The 3sσ level of PH¹⁵⁺ at R = 2 bohr

An electron in ℝ³ has H = −½Δ − 15/r_A − 1/r_B in atomic units, with A and B fixed 2 apart. In ξ = (r_A+r_B)/2 and η = (r_B−r_A)/2, 3sσ has axial angular momentum m = 0, 2 nodes in ξ and no node in η. We enclose the 3sσ eigenvalue E.

Bounds are rounded outwards (lower ones down, upper ones up). Gaps and percentages come from the printed numbers, unless stated otherwise.

At R = 0 the level is the 3s state of charge 16, at −128/9. At large R, 3sσ becomes A's n = 3 parabolic state with n₁ = 2, n₂ = 0, at −25/2. The multipole series −25/2 − 1/R + 3/(5R²) − 8/(25R³) estimates −12.8900, without proof.

With E = −(1/2)p², 2r_Ar_B(H−E) splits into
X = −∂(ξ²−1)∂ + p²(ξ²−1) − 32ξ on ξ > 1 and Y = −∂(1−η²)∂ + p²(1−η²) − 28η on |η| < 1.
Let α be X's third eigenvalue, and β Y's lowest. Both grow with p, and they cancel at the p of 3sσ. So any p and λ with α ≥ λ ≥ −β prove E ≥ −(1/2)p², and the reverse inequalities prove the reverse.

For a lower bound take p = 5.1 and λ = 16.5, and put ν = 32/2p = 160/51 and x = 10.2(ξ−1). Expand in Laguerre functions, f = e^(−x/2) Σ cₖLₖ(x). X is the diagonal 20.4(k+1/2) − ν(ν−1) − 32, plus D†D with D = x d/dx + x/2 − 109/51. D†D is a sum of squares that link neighbouring k. Dropping the squares that reach k ≥ 4 can only lower X − 16.5. It leaves a diagonal tail ≥ 36.5 and this form, exact in the proof and rounded here:
−45.01c₀² − 24.61c₁² − 4.205c₂² + 16.19c₃² + (2.137c₀ + c₁)² + (1.137c₁ + 2c₂)² + (0.1373c₂ + 3c₃)².
Gaussian elimination, here and below on the exact form, gives the pivots −40.4 (c₀), −22.2 (c₁), 0.0468 (c₂), 21.6 (c₃). Each negative one counts an eigenvalue under λ, and with 2 negative pivots, α ≥ 16.5.

On series Σ (2l+1)uₗPₗ(η) of Legendre polynomials, Y + 16.5 has the form Σ [(2l+1)(l²+l−11.5)uₗ² + 28(l+1)(uₗ−uₗ₊₁)² + 26.01(l+1)(l+2)(uₗ−uₗ₊₂)²/(2l+3)]. Dropping the squares that reach l ≥ 8 leaves a tail ≥ 60.5 and this symmetric 8×8 band matrix:
l | diagonal | to l+1 | to l+2 | pivot
0 | 33.84 | −28 | −17.34 | 33.8
1 | 86.71 | −56 | −31.21 | 63.5
2 | 174.4 | −84 | −44.59 | 87.7
3 | 288.5 | −112 | −57.8 | 113
4 | 444.0 | −140 | −70.94 | 158
5 | 653.3 | −168 | −84.03 | 295
6 | 831.4 | −196 | – | 552
7 | 947.5 | – | – | 788
With no negative pivot, β ≥ −16.5 and E ≥ −(1/2)(5.1)² ≥ −13.01.

For an upper bound keep every square, but set the coefficients with k ≥ 4 or l ≥ 8 to zero, which can only raise α and β. At p = 5.05, λ = 16 and ν = 320/101, X − 16 gives
−44.77c₀² − 24.57c₁² − 4.370c₂² + 15.83c₃² + (2.168c₀ + c₁)² + (1.168c₁ + 2c₂)² + (0.1683c₂ + 3c₃)² + (−0.8317c₃)²,
with pivots −40.1 (c₀), −22.1 (c₁), −0.0944 (c₂), 28.2 (c₃), so α < 16. Y + 16 gives Σ [(2l+1)(l²+l−12)uₗ² + 28(l+1)(uₗ−uₗ₊₁)² + 25.5025(l+1)(l+2)(uₗ−uₗ₊₂)²/(2l+3)], which is about −17 at (u₀, u₁, u₂, u₃, u₄, u₅, u₆, u₇) = (11, 9, 7, 4, 2, 1, 0, 0). So β < −16 and E < −12.75.

Keeping N Laguerre and L Legendre terms, and tuning p, gives these bounds on E. The spreads are the distances between the two bounds on α, and on β, at the true p.
N | L | α spread | β spread | lower | upper | gap/(−E) | time
0 | 0 | – | – | −20.4 | none | – | 5 ms
4 | 2 | 0.0002 | 25 | −17.5 | −9.1 | 65% | 7 ms
4 | 4 | 0.0002 | 7 | −15.0 | −12.2 | 22% | 7 ms
4 | 6 | 0.0002 | 0.8 | −13.14 | −12.83 | 2.4% | 7 ms
4 | 8 | 0.0002 | 0.02 | −12.8903 | −12.8817 | 0.067% | 6 ms
4 | 10 | 0.0002 | 0.0003 | −12.88289 | −12.88270 | 0.0015% | 9 ms
5 | 12 | 4×10⁻⁶ | 2×10⁻⁶ | −12.8827365 | −12.8827344 | 1.6×10⁻⁵% | 7 ms
6 | 14 | 1×10⁻⁷ | 4×10⁻⁹ | −12.882734892 | −12.882734849 | 3.3×10⁻⁷% | 8 ms
The first row, with no squares, solves 10p + 16/p − 256/p² = 60. With long cuts but one whole group of squares omitted, the bound is −14.9 without p²(1−η²) (16% too low), −14.5 without D†D (13% too low) and −13.83 without 28(1−η) (7.4% too low). The estimate −12.8900 was 0.056% too low.

Uncertified, the eigenfunctions of X and Y for 3sσ have ⟨ξ⟩ = 1.460, ⟨ξ²⟩ = 2.267, ⟨η⟩ = 0.916 and ⟨η²⟩ = 0.846. So ⟨1/r_A⟩ = (1.460 + 0.916)/(2.267 − 0.846) = 1.67, ⟨1/r_B⟩ = (1.460 − 0.916)/(2.267 − 0.846) = 0.383. Their unrounded values give ⟨−½Δ⟩ = 12.6 and, by the virial theorem, dE/dR = 0.15.

Changing the number of ξ nodes from 2, cuts that reach a gap of 0.01% before rounding give:
level | ξ, η nodes | p | N | L | E
1sσ | 0, 0 | 15 | 2 | 15 | [−113.01, −112.99]
2sσ | 1, 0 | 7.6 | 3 | 11 | [−28.580, −28.578]
3sσ | 2, 0 | 5.1 | 4 | 9 | [−12.884, −12.882]
4sσ | 3, 0 | 3.8 | 5 | 9 | [−7.3438, −7.3435]
5sσ | 4, 0 | 3.1 | 6 | 8 | [−4.7533, −4.7529]
Written as −256/(2(n−δ)²), their midpoints have the quantum defects δ ≈ −0.064, −0.116, −0.152, −0.175 and −0.189.